Frustrating spins 1/2 and 3/2 on an offset stack of two triangles

Sites 1, 3, 4, 6 have spin s = 3/2; sites 2, 5 have spin s = 1/2. H = Σ J Sᵢ·Sⱼ over 9 bonds:
J = 1 on 1–2, 2–3, 2–4, 3–5, 4–5, 5–6
J = −1 on 1–3, 4–6
J = x on 3–4
As x rises from 0, bound the first point x* at which the ground state's total spin changes.

Bounds are rounded outwards (lower ones down, upper ones up), and the intercepts and slopes of the states' lines are rounded up. Percentages come from the printed bounds.

Write H = A + xB. For x ≤ 0, Lieb–Mattis applies to the sublattices {1,3,4,6} and {2,5}, of spins 4×3/2 = 6 and 2×1/2 = 1, so S = 5. Let E be the lowest energy with S = 5, and F that of the other 7 sectors. Certified diagonalization (<0.1 s) gives, at x = 0:
S | multiplets | energy ≥ | slope ⟨B⟩ ≤
1 | 33 | −7.525 | −2.045
2 | 41 | −8.063 | −1.124
3 | 37 | −8.664 | −0.080
4 | 25 | −9.291 | 1.051
5 | 13 | −9.927 | 2.248
6 | 5 | −5.308 | 2.251
7 | 1 | −0.001 | 2.251
The one sector left out has energy ≥ −7.155.

Split B into solvable pieces:
  S₃·S₄ ≥ −(3/2)×(3/2 + 1) = −3.75
So B ≥ −3.75. By Weyl, F ≥ −9.291 − 3.75x while E's state at x = 0 gives E ≤ −9.926 + 2.248x, so x* ≥ 0.635/5.998 ≥ 0.105.

E and F are concave, so they lie above their chords and below their states' lines ⟨A⟩ + x⟨B⟩. The spin holds while one of E's lines is under F's chords, and has changed once one of F's lines is under E's chords. A coarse scan first finds the spin changed at x = 0.5, so start there.
x = 0.5: E ≥ −8.804 with line −9.926 + 2.245x, and F ≥ −8.949 (S = 4) with line −9.11 + 0.324x.
  −9.926 + 2.245x minus F's chord is −0.635 at 0 and 0.1455 at 0.5, so x* ≥ 0.5×0.635/0.7805 ≥ 0.406.
  −9.11 + 0.324x minus E's chord is 0.817 at 0 and −0.144 at 0.5, so x* ≤ 0.5×0.817/0.961 ≤ 0.426.
x = 0.42: E ≥ −8.9835 with line −9.9264 + 2.2455x, and F ≥ −8.9789 (S = 4) with line −9.1608 + 0.4333x.
  [0, 0.42] is safe: at worst, at 0.42, −8.983 < −8.979.
  −9.9264 + 2.2455x minus F's chord is −0.00439 at 0.42 and 0.14535 at 0.5, so x* ≥ 0.42 + 0.08×0.00439/0.14974 ≥ 0.4223.
  −9.1608 + 0.4333x minus E's chord is 0.004686 at 0.42 and −0.14015 at 0.5, so x* ≤ 0.42 + 0.08×0.004686/0.144836 ≤ 0.4226.

So 0.4223 ≤ x* ≤ 0.4226. The width is 0.071% of the lower end, and Weyl's bound reached 25% of that end. To first order in x, S = 4 would cross at (−9.291 + 9.927)/(2.248 − 1.051) ≈ 0.531. Classical spins start to cant near 0.424. Further diagonalization finds a ground state with S = 4 at x = 0.424 and 0.5; S = 0 at x = 1, 1.5, 2, 3, 5 and 10.